Random springs in a harmonic rhombic chain: the zero-point energy

Atoms of mass 1 (A) and 2 (B) on the infinite rhombic chain (each hub A is linked to the next through two B sites in parallel) have one displacement x each. An A site (1/3 of all) has 4 neighbours, and a B site has 2 neighbours. A bond costs ½K(x_i − x_j)², with K = 1, and each site has a tether x². Independently, with probability 3/4, each bond has its stiffness multiplied by 1/4.
Bound the quantum ground-state energy per atom, e, with ħ = 1.

Bounds and ranges, including those in percent, are rounded outwards (lower ends down, upper ends up). Gaps and other percentages come from the printed bounds.

Let ξ = 1 or 1/4 be the factor on a bond's stiffness, so that ξ_k = ⟨ξᵏ⟩ = 7/16, 19/64, 67/256, 259/1024. With D the force-constant matrix in mass-weighted coordinates, e = ½ tr √D per atom. This is 0.866069 to 0.866070 if every ξ = 1, and 0.659435 to 0.659436 if every ξ = 1/4. It is jointly concave in the ξ's and, as a trace norm, jointly convex in their square roots. By Jensen's inequality, the uniform crystal with ξ = 7/16 gives e ≤ 0.7179, and that with ξ = 25/64 = ⟨√ξ⟩² gives e ≥ 0.7038. Raising one ξ lowers D^(−1/2), and with it the slope of e in any other, so e is also concave in the probability. Two pure domains thus give e ≥ 1/4 × 0.866069 + 3/4 × 0.659435 ≥ 0.7110.

At most μ₀ = 1 mode per atom can have ω > 0. The moments μ_k = tr Dᵏ per atom are sums over closed walks on the springs. Staying on one has the weight K(1/m_i + 1/m_j), and stepping to another at the same atom ±K/m (a tether is a spring with one end fixed). Using one bond j times brings a factor ξ_j:
μ₁ = 4/3 + 2ξ₁ = 53/24
μ₂ = 2 + (20/3)ξ₁ + 3ξ₂ + (13/3)ξ₁² = 1699/256
μ₃ = 10/3 + 18ξ₁ + 15ξ₂ + 25ξ₁² + (9/2)ξ₃ + (39/2)ξ₁ξ₂ + 8ξ₁³ = 152537/6144
μ₄ = 6 + (136/3)ξ₁ + (158/3)ξ₂ + 98ξ₁² + 30ξ₃ + (430/3)ξ₁ξ₂ + 64ξ₁³ + (27/4)ξ₄ + 39ξ₁ξ₃ + (283/12)ξ₂² + 68ξ₁²ξ₂ + (26/3)ξ₁⁴ ≈ 104.4869

Now 2e sums ω over the modes, and μ_k sums ω²ᵏ. By Hölder's inequality, e ≤ ½√(μ₀μ₁) ≤ 0.7431 and e ≥ ½√(μ₁³/μ₂) ≥ 0.6369. Polynomials that are nonnegative for ω ≥ 0 and have no odd power beyond ω, summed over the modes, do better:
(ω − 1)²(ω − 2)²(ω² + 6ω + 11) = ω⁶ − 12ω⁴ + 75ω² − 108ω + 44 ≥ 0, so 216e ≤ 44μ₀ + 75μ₁ − 12μ₂ + μ₃, or e ≤ 0.7168.
ω(ω − 1.5)²(ω − 2)²(244ω³ + 1708ω² + 4309ω + 4116) = 244ω⁸ − 3194ω⁶ + 16155.25ω⁴ − 47655ω² + 37044ω ≥ 0, so 74088e ≥ 47655μ₁ − 16155.25μ₂ + 3194μ₃ − 244μ₄, or e ≥ 0.6994.

Such polynomials with n double roots need the moments up to μ_2n, and the best roots are Gauss nodes. The moments are exact, from an expansion in the fluctuations of ξ with the listed number of terms.
n | μ_2n/μ_(2n−1) | terms | e ≥ | e ≤ | gap/upper bound | seconds from n − 1 to n
2 | 4.21 | 112 | 0.7058 | 0.7149 | 1.3% | 0.002
3 | 4.66 | 476 | 0.71315 | 0.71402 | 0.12% | 0.003
4 | 4.93 | 1818 | 0.713796 | 0.713954 | 0.022% | 0.006
5 | 5.16 | 6394 | 0.713912 | 0.713944 | 0.0045% | 0.03
6 | 5.35 | 21550 | 0.713938 | 0.713942 | 0.00056% | 0.09
In all, 0.713938 ≤ e ≤ 0.713942.

The random mixture lies 0.399% to 0.401% above two pure domains. At other probabilities, with n = 9:
probability | μ₁ | μ₂ | e ≥ | e ≤ | excess over domains
0.1 | 191/60 | 14.593125 | 0.846728 | 0.846729 | 0.156% to 0.157%
0.25 | 71/24 | 12.574 | 0.817187 | 0.817188 | 0.340% to 0.342%
0.5 | 31/12 | 9.453125 | 0.766501 | 0.766502 | 0.491% to 0.492%
0.9 | 119/60 | 5.093125 | 0.681476 | 0.681477 | 0.202% to 0.203%